Is there a complete gap above band 1 of a body-centred tetragonal lattice with space group I4/mmm?

An atom in the infinite continuum has H = −∇² + V with

V = (cos x cos z + cos y cos z) − cos x cos y.

The coordinates are the phases bᵢ·r of the conventional cell's reciprocal basis, so ∇² = ∂x² + ∂y² + 0.75∂z², with energies in units of ħ²b₁²/2m. Reciprocal vectors G = (h, j, l) have integer entries with h + j + l even, and |G|² = h² + j² + 0.75l². Bound Δ = min E₂(k) − max E₁(k), over the whole Brillouin zone of the primitive cell.

Bounds are rounded outwards (lower ones down, upper ones up), and squared distances are rounded up. Percentages and bounds on Δ come from the printed numbers, unless marked “before rounding” or “by slope”.

Term by term, V ≥ v = −(1×2 + 1×1) = −3. Treated as separate oscillators (uncertified), the wells give Δ ≈ 1.7.

well at (in units of π) | per primitive cell | V | curvatures κ | quanta √(2κ) | lowest level
(0, 0, 1) | 1 | −3.00 | 1.50, 2.00, 2.00 | 1.73, 2.00, 2.00 | −0.14

Symmetry and time reversal leave 1/16 of the zone, a polyhedron with corners Γ = (0, 0, 0), (1/2, 1/2, 0), (1/2, 1/2, 1/2), (0, 0, 1), (7/8, 0, 0), (1/8, 0, 1), (7/8, 1/8, 0) and (1/8, 1/8, 1), where |k|² ≤ 25/32. Plane waves up to a cutoff give upper bounds. On the rest H(k) ≥ d(G) = (|G| − |k|max)² − 3. If every d exceeds 1.1, subtracting Σ V|G⟩⟨G|V/(d − 1.1) over them (Schur) gives a lower matrix, whose levels below 1.1 are lower bounds at every k. Where a coarse search puts the edges, the two matrices give:

G² up to | waves | least d | E₁ at (0, 0, 1) | E₂ at (1/2, 0, 1/2)
5 | 27 | (√5.75 − 0.884)² − 3 ≈ −0.7 | ≤ −0.381, no lower bound | ≤ 0.491, no lower bound
8 | 63 | (√9.75 − 0.884)² − 3 ≈ 2.0 | [−0.487, −0.463] | [0.412, 0.434]
14 | 145 | (√15.75 − 0.884)² − 3 ≈ 6.5 | [−0.46854, −0.46821] | [0.42902, 0.42924]

With 145 waves, the symmetry points and corners show that Δ ≤ 0.43 + 0.469 = 0.899:

k | levels for V = 0 | E₁ | E₂
Γ | 0, 7/4 (×8) | [−0.625, −0.624] | [0.956, 0.957]
(1/2, 0, 1/2) | 7/16 (×2) | [−0.530, −0.529] | [0.429, 0.430]
(1/2, 1/2, 0) | 1/2 (×2) | [−0.520, −0.519] | [0.515, 0.516]
(1/2, 1/2, 1/2) | 11/16 (×4) | [−0.514, −0.512] | [0.603, 0.604]
(0, 0, 1) | 3/4 (×2) | [−0.469, −0.468] | [0.491, 0.492]
(7/8, 0, 0) | 0.77 (×3) | [−0.473, −0.472] | [0.503, 0.504]
(7/8, 1/8, 0) | 25/32 (×4) | [−0.477, −0.475] | [0.515, 0.517]

In between, use that H(k) − |k|² is affine in k. Cut the domain into five cells and freeze the lowest state of each centre. Its energy is at least E₁ and convex in k, so the corners prove E₁ ≤ −0.146:

corners | top Ritz value there
Γ, (0, 0, 1), (1/8, 0, 1), (1/8, 1/8, 1) | −0.199, −0.395, −0.397, −0.390
Γ, (1/2, 1/2, 0), (1/2, 1/2, 1/2), (7/8, 1/8, 0) | −0.321, −0.451, −0.346, −0.276
Γ, (1/2, 1/2, 1/2), (1/8, 0, 1), (1/8, 1/8, 1) | −0.274, −0.303, −0.322, −0.344
Γ, (1/2, 1/2, 1/2), (7/8, 0, 0), (1/8, 0, 1) | −0.372, −0.327, −0.151, −0.146
Γ, (1/2, 1/2, 1/2), (7/8, 0, 0), (7/8, 1/8, 0) | −0.280, −0.295, −0.329, −0.349

For E₂, cut the domain afresh, and in each cell add to the lower matrix a large multiple of the projector on the centre's lowest state. That has rank one, so the least eigenvalue μ is still at most E₂. For any point c, μ − |k − c|² is concave in k, so its least value at the corners bounds the whole cell. With rounded entries this gives E₂ ≥ −0.002:

corners | μ there | c | squared distance to c | least difference
Γ, (0, 0, 1), (1/8, 0, 1), (1/8, 1/8, 1) | 0.604, 0.426, 0.437, 0.446 | (0.02, 0.02, 0.62) | 0.290, 0.110, 0.120, 0.131 | 0.314
Γ, (1/2, 1/2, 0), (1/2, 1/2, 1/2), (7/8, 1/8, 0) | 0.841, 0.470, 0.477, 0.495 | (0.6, 0.28, 0.22) | 0.475, 0.095, 0.118, 0.136 | 0.359
Γ, (1/2, 1/2, 1/2), (1/8, 0, 1), (1/8, 1/8, 1) | 0.678, 0.526, 0.384, 0.400 | (0.2, 0.13, 0.67) | 0.394, 0.249, 0.105, 0.088 | 0.277
Γ, (1/2, 1/2, 1/2), (7/8, 0, 0), (1/8, 0, 1) | 0.805, 0.498, 0.381, 0.277 | (0.47, 0, 0.54) | 0.440, 0.253, 0.383, 0.278 | −0.002
Γ, (1/2, 1/2, 1/2), (7/8, 0, 0), (7/8, 1/8, 0) | 0.804, 0.467, 0.485, 0.498 | (0.62, 0.23, 0.23) | 0.477, 0.142, 0.158, 0.116 | 0.325

Conversely, E₁ ≥ −0.46854 at (0, 0, 1) and E₂ ≤ 0.42924 at (1/2, 0, 1/2), so Δ ≤ 0.89778. The slack is the distance to that, as a share of its size. Now bisect the worst cell repeatedly, each half keeping its parent's bound if that is better. Here the corner values and distances aren't rounded. For comparison, the last column uses only that √(E + 3) has slope at most 1 in k, with at least as many cells.

cells | max E₁ ≤ | min E₂ ≥ | Δ ≥ | slack | time | Δ ≥, by slope
5 + 5 | −0.146 | −0.001 | 0.145 | 84% | 94 ms | −3.520
8 + 8 | −0.251 | 0.280 | 0.531 | 41% | 0.2 s | −3.033
40 + 40 | −0.371 | 0.384 | 0.755 | 16% | 1.3 s | −1.286
200 + 200 | −0.4590 | 0.4288 | 0.8878 | 1.1% | 6.2 s | −0.304
800 + 200 | −0.46821 | 0.42886 | 0.89707 | 0.079% | 11 s | 0.241

So 0.89707 ≤ Δ ≤ 0.89778, and the gap is complete. Before rounding, the cutoff's uncertainty in the two levels behind the upper bound makes up 77% of this interval. Discarding the cells whose bounds rule them out puts the minimum within 0.063 of (1/2, 0, 1/2), up to symmetry. The oscillator estimate is about 1.9 times the gap.

The same proof at other depths gives:

V scaled by | max E₁ | min E₂ | Δ
0.25 | [0.599, 0.606] | [0.484, 0.488] | [−0.122, −0.111]
0.5 | [0.292, 0.297] | [0.507, 0.509] | [0.210, 0.217]
0.75 | [−0.070, −0.065] | [0.491, 0.493] | [0.556, 0.563]
1 | [−0.46854, −0.46821] | [0.42886, 0.42924] | [0.89707, 0.89778]

The gap opens between 0.25 and 0.5 times this depth.